Ground state of 5 logarithmic charges on the interval (−1, 1) beside 3 fixed charges

5 classical unit charges move on the interval (−1, 1), with the pair energy −ln|x − x′|. Each also has the energy U(x) = −(3/2) ln|x + 1| − 5 ln|x| − 5 ln|x − 1|, from a charge 3/2 fixed at −1, a charge 5 fixed at 0 and a charge 5 fixed at 1. Find the lowest energy E₀, and how many charges lie on each side of 0.

Bounds, including the cost of any other n, are rounded outwards (lower ones down, upper ones up). Gaps come from the printed bounds.

With the order fixed, and the number n of charges left of 0, every term is convex, so the energy lies above its tangent plane and a stationary point is that sector's minimum. Following Stieltjes, let y = Π(x − x_i). The force on x_i from the other mobile charges is y″/(2y′), and must equal U′ = −(3/2)/(x + 1) − 5/x − 5/(x − 1). So (x³ − x)y″ + (23x² + 7x − 10)y′ vanishes at all 5 zeros of y, and is a multiple of y. The leading power fixes the factor as 135x + λ, with λ still free.

Moving 135xy to the left leaves a tridiagonal eigenvalue problem for λ:
1 ↦ −135x
x ↦ −112x² + 7x − 10
x² ↦ −87x³ + 14x² − 22x
x³ ↦ −60x⁴ + 21x³ − 36x²
x⁴ ↦ −31x⁵ + 28x⁴ − 52x³
x⁵ ↦ 35x⁵ − 70x⁴
The leading minors of λ minus this matrix, by the three-term recursion, are
λ
λ² − 7λ − 1350
λ³ − 21λ² − 3716λ + 18900
λ⁴ − 42λ³ − 6407λ² + 118860λ + 3831300
λ⁵ − 70λ⁴ − 8351λ³ + 363776λ² + 12097140λ − 166244400
λ⁶ − 105λ⁵ − 8071λ⁴ + 747201λ³ + 13268170λ² − 847570500λ − 2495367000

The last has 6 real roots. Each gives a y with a different n, as isolating its zeros in interval arithmetic shows, so every sector is covered. Σx and E use the unrounded zeros.
λ | Σx | zeros | n | E, at least
−75.974 | −3.58 | −0.949, −0.865, −0.747, −0.599, −0.421 | 5 | 22.5023
−39.432 | −2.401 | −0.94, −0.841, −0.7, −0.515, 0.595 | 4 | 19.675447
−2.839 | −1.221 | −0.928, −0.806, −0.624, 0.465, 0.672 | 3 | 20.9914
34.647 | −0.011 | −0.908, −0.744, 0.37, 0.551, 0.72 | 2 | 26.3880
73.721 | 1.249 | −0.868, 0.297, 0.456, 0.609, 0.755 | 1 | 36.0107
114.877 | 2.577 | 0.243, 0.38, 0.518, 0.653, 0.783 | 0 | 50.2049
Each sector attains its E, so 19.675447 ≤ E₀ ≤ 19.675448, with n = 4. Any other n costs at least 1.3 more. For n = 4, y ≈ x⁵ + 2.401x⁴ + 1.532x³ − 0.3711x² − 0.6694x − 0.1698.

Cluster bounds, for comparison. Averaging over all subsets of m charges, E is 20/(m(m − 1)) times the mean energy of a subset in the weaker field tU, with t = (m − 1)/4. The same equation gives a subset's minimum. The last column is the gap per pair, relative to the unit coupling.
m | t | best positions | minimum | factor | lower bound | gap
2 | 1/4 | −0.866, 0.589 | 1.37825 | 10 | 13.782 | 59%
3 | 1/2 | −0.913, −0.658, 0.593 | 4.96194 | 10/3 | 16.539 | 31%
4 | 3/4 | −0.931, −0.786, −0.566, 0.595 | 11.03185 | 5/3 | 18.386 | 13%